A quantum dot of ten unit cubes in two layers

Layer 1:
· · A · ·
· B C · ·
D E F · ·

Layer 2:
· · · · ·
· · G H I
· · J · ·

Layers are stacked along z, with x to the right and y up the page. Bound the lowest eigenvalue λ of the continuum −∇² in the union of A to J, with ψ = 0 on its surface. Then bound the probabilities of some well-occupied cubes.

Bounds, including those on probabilities, are rounded outwards (lower ones down, upper ones up). Gaps and the probabilities' ranges come from the printed bounds.

Enlarging the dot lowers λ, so the enclosing 5×3×2 box gives λ ≥ π²(1/25 + 1/9 + 1/4) ≥ 3.958. The ball of the same volume 10, with a radius just under 1.3366, lies lower too (Faber–Krahn), so λ ≥ π²/1.3366² ≥ 5.524. Along a wall-to-wall chord of length ℓ, the kinetic energy is at least π²/ℓ² per unit probability. Summed over the axis-parallel chords through a point, 1/ℓ² is 1/9 + 1/9 + 1/4 = 17/36 in F; 1/9 + 1/4 + 1/4 = 11/18 in C and G; 1/9 + 1/4 + 1 = 49/36 in E; 1/4 + 1/4 + 1 = 3/2 in B and J; 1/9 + 1 + 1 = 19/9 in A, D, H and I. So λ ≥ 17π²/36 ≥ 4.660.

A plane section, which costs at least its own lowest level (certified separately), can replace two of the chords. Each cube then pays for its section and for the chord normal to it.

normal | sections and their lower bounds | a cheapest cube | λ ≥
x | ACFGJ 4.69; BE 12.33; D, H, I 19.73 | F: 4.69 + π²/9 | 5.78
y | BCGHI 8.51; DEFJ 9.35; A 19.73 | C: 8.51 + π²/9 | 9.60
z | ABCDEF 4.48; GHIJ 9.35 | C: 4.48 + π²/4 | 6.94

The inscribed 2×2×1 box BCEF gives λ ≤ 3π²/2 ≤ 14.81. A better trial state mixes the normalized ground states of four boxes, each extended by zero: u₁ on BCEF (2×2×1, level 14.81), u₂ on CFGJ (1×2×2, level 14.81), u₃ on ACF (1×3×1, level 20.84) and u₄ on GHI (3×1×1, level 20.84). Where they overlap, (∫uᵢuⱼ, ∫∇uᵢ·∇uⱼ) is (0.360, 2.67) for u₁u₂; (0.487, 6.53) for u₁u₃ and u₂u₃; (0.129, 0.779) for u₂u₄. These are rounded to the safe side, and ψ = 10u₁ + 10u₂ − u₃ + u₄ has ∫ψ² ≥ 257.1 and ∫|∇ψ|² ≤ 3292.06, so λ ≤ 12.81.

Hersch's method gives each shared face its own number p, and adds p∫ψ² over that face to the energy on one side and −p∫ψ² on the other, which changes nothing in total. Each cube then separates into intervals with these Robin coefficients at their ends (∞ at walls), and λ is at least the lowest cube's level. The table gives each interval's two coefficients and its ground state, with rounded constants and coordinates measured within the cube, and adds up the exact levels, each rounded down.

cube | x ends: ground state | y | z | level ≥
A | (∞, ∞): sin(πx) | (−3, ∞): sinh(2.98(1−y)) | (∞, ∞): sin(πz) | 9.86 − 8.91 + 9.86 = 10.81
B | (∞, −1.6): sinh(1.43x) | (0.2, ∞): sin(1.69(1−y)) | (∞, ∞): sin(πz) | −2.04 + 2.85 + 9.86 = 10.67
C | (1.6, ∞): sin(2.20(1−x)) | (0.3, 3): sin(1.36(1−y) + 0.43) | (∞, 0.8): sin(1.96z) | 4.83 + 1.85 + 3.83 = 10.51
D | (∞, −3): sinh(2.98x) | (∞, ∞): sin(πy) | (∞, ∞): sin(πz) | −8.91 + 9.86 + 9.86 = 10.81
E | (3, −1.3): sinh(1.20x + 0.43) | (∞, −0.2): sin(1.43y) | (∞, ∞): sin(πz) | −1.45 + 2.05 + 9.86 = 10.46
F | (1.3, ∞): sin(2.12(1−x)) | (∞, −0.3): sin(1.35y) | (∞, 1): sin(2.03z) | 4.49 + 1.82 + 4.11 = 10.42
G | (∞, 3): sin(2.46x) | (0.8, ∞): sin(1.96(1−y)) | (−0.8, ∞): sin(0.759(1−z)) | 6.03 + 3.83 + 0.57 = 10.43
H | (−3, 3): exp(−3x) | (∞, ∞): sin(πy) | (∞, ∞): sin(πz) | −9.00 + 9.86 + 9.86 = 10.72
I | (−3, ∞): sinh(2.98(1−x)) | (∞, ∞): sin(πy) | (∞, ∞): sin(πz) | −8.91 + 9.86 + 9.86 = 10.81
J | (∞, ∞): sin(πx) | (∞, −0.8): sin(0.759y) | (−1, ∞): (1−z) | 9.86 + 0.57 = 10.43

Hence λ ≥ 10.42, set by F, which beats the planes' 9.60. Subdividing tightens this. Each row below uses the optimal p on its grid for the lower bound, and Rayleigh–Ritz with piecewise triquadratic functions for the upper one. Graded parts grow as 1:3:5 from both ends.

parts per side | numbers p | functions | lower | upper | gap/upper | time
1 | 11 | 23 | 10.50 | 11.98 | 12% | 10 ms
2 equal | 164 | 375 | 10.92 | 11.76 | 7.1% | 40 ms
4 equal | 1616 | 3983 | 11.27 | 11.67 | 3.4% | 0.4 s
4 graded | 1616 | 3983 | 11.36 | 11.64 | 2.4% | 0.4 s
6 graded | 5796 | 14663 | 11.48 | 11.63 | 1.3% | 1.9 s

Add a potential ±v where the ground state has probability P. As a trial state it gives λ(±v) ≤ λ ± vP, so with λ ≤ 11.63, Hersch's lower bounds on λ(+v) and λ(−v) confine P.

place | v | λ(+v) ≥ | λ(−v) ≥ | proved range of P | best trial state
C | 5 | 12.67 | 9.18 | 20.8% to 49.0% | 34.1%
F | 5 | 12.27 | 9.71 | 12.8% to 38.4% | 25.2%
G | 5 | 11.87 | 10.18 | 4.8% to 29.0% | 13.7%